Effective mass along ∇y from the ground state's density, in an orthorhombic lattice with space group Pnna

In the infinite continuum, H = −∇² + (∇²√ρ)/√ρ has ground state √ρ, where

ρ = 1 − 0.4 C₁ − 0.8 C₂ − 0.5 C₃
C₁ = sin x sin z
C₂ = cos y cos z
C₃ = cos x sin y sin z

The coordinates are the phases of the reciprocal basis vectors, in which ∇² = ∂x² + 1.5∂y² + 0.5∂z². For small k along ∇y the lowest band is φ|k|². Bound φ = m/m*, which is also a mean-field condensate's superfluid fraction at this density.

Bounds are rounded outwards (lower ones down, upper ones up). Percentages come from the printed numbers.

For periodic u, the state √ρ exp(iκ(y + u)) has energy κ²J, where J = ⟨ρ|∇(y + u)|²⟩ is a mean over the cell. The best u is exact to order κ², so φ = min J/1.5. Subdividing the cell proves 0.1 ≤ ρ ≤ 1.9, so φ ≥ 0.1. By Cauchy–Schwarz, any conserved current also gives a lower bound. A uniform one gives φ ≥ 1/⟨1/ρ⟩ ≥ 0.68, and straight streamlines (Leggett) the mean of each line's harmonic mean, φ ≥ 0.76. At fixed y, ρ averages to 1, so no u(y) improves on φ ≤ 1.

Any u has a residual r = ∇·ρ∇(y + u), and correcting it would lower J by exactly ⟨r (−∇·ρ∇)⁻¹ r⟩. Replacing ρ there by its extremes puts the minimum between J − R/0.1 and J − R/1.9, where R = ⟨r (−∇²)⁻¹ r⟩. These eleven waves are needed, with −∇²f = tf:

wave | t | mean square
f₁ = sin y cos z | 2 | 1/4
f₂ = cos x cos y sin z | 3 | 1/8
f₃ = cos x sin 2z | 3 | 1/4
f₄ = sin x sin y sin 2z | 4.5 | 1/8
f₅ = sin 2x cos y | 5.5 | 1/4
f₆ = sin 2y | 6 | 1/2
f₇ = sin 2x cos y cos 2z | 7.5 | 1/8
f₈ = sin 2y cos 2z | 8 | 1/4
f₉ = cos x cos 2y sin 2z | 9 | 1/8
f₁₀ = cos 2x sin 2y | 10 | 1/4
f₁₁ = cos 2x sin 2y cos 2z | 12 | 1/8

∇y·∇C₁ = 0, ∇y·∇C₂ = −1.5 f₁ and ∇y·∇C₃ = 1.5 f₂. So u = 0 has r = 1.2 f₁ − 0.75 f₂ and R = 1.2²×(1/4)/2 + 0.75²×(1/8)/3 ≈ 0.2034, giving −0.36 ≤ φ ≤ 0.93, which gains nothing from below. Next vary u in f₁ and f₂.

−∇·(C₁∇f₁) = (5/4) f₄
−∇·(C₂∇f₁) = (3/4) f₆ + f₈
−∇·(C₃∇f₁) = (1/4) f₃ − f₉
−∇·(C₁∇f₂) = (7/8) f₅ − (9/8) f₇
−∇·(C₂∇f₂) = (1/2) f₃ + (5/4) f₉
−∇·(C₃∇f₂) = (3/8) f₆ − (1/2) f₈ + (5/8) f₁₀ − (3/4) f₁₁

With coefficients c₁ and c₂, J = 1.5 − 0.6 c₁ + 0.1875 c₂ + 0.5 c₁² + 0.375 c₂². Near its minimum, u = 0.6 f₁ − 0.25 f₂ has J ≈ 1.297 and
r = −0.025 f₃ + 0.3 f₄ − 0.0875 f₅ + 0.313125 f₆ + 0.1125 f₇ + 0.5425 f₈ − 0.55 f₉ − 0.078125 f₁₀ + 0.09375 f₁₁.
Then R ≈ 0.0249 (its largest parts being 37% from f₈, 33% from f₆ and 17% from f₉), so 0.69 ≤ φ ≤ 0.86. The best u has the symmetry of ∇y·∇ρ, and all such waves up to a cutoff give:

symmetrized waves in u | J/1.5 ≤ | φ ≥ | φ ≤ | width/(1 − φ) | time
3 with t ≤ 3 | 0.87 | 0.69 | 0.86 | 106% | 0.9 ms
9 with t ≤ 6 | 0.86 | 0.74 | 0.86 | 75% | 0.8 ms
20 with t ≤ 10.5 | 0.846 | 0.813 | 0.844 | 19% | 5 ms
47 with t ≤ 18 | 0.842 | 0.830 | 0.842 | 7.5% | 2 ms
106 with t ≤ 31.5 | 0.8405 | 0.8377 | 0.8403 | 1.6% | 7 ms
235 with t ≤ 54 | 0.84001 | 0.83960 | 0.83999 | 0.24% | 10 ms
518 with t ≤ 90 | 0.839934 | 0.839890 | 0.839932 | 0.026% | 32 ms

So 1.190572 ≤ m*/m ≤ 1.190633. Second order in ρ − 1 gives 1 − 0.2034/1.5, which is provably too high, by about 15% of 1 − φ. Along ∇x, φ lies in [0.958, 0.959], so that direction is lighter. Along ∇z, φ lies in [0.933, 0.934], so that direction is lighter.

Changing the modulation gives:

ρ | second order | certified φ
1 − 0.2 C₁ − 0.4 C₂ − 0.25 C₃ | 0.966 | [0.964, 0.965]
1 − 0.8 C₂ − 0.5 C₃ | 0.864 | [0.844, 0.845]
1 − 0.4 C₁ − 0.5 C₃ | 0.984 | [0.983, 0.984]
1 − 0.4 C₁ − 0.8 C₂ | 0.880 | [0.860, 0.861]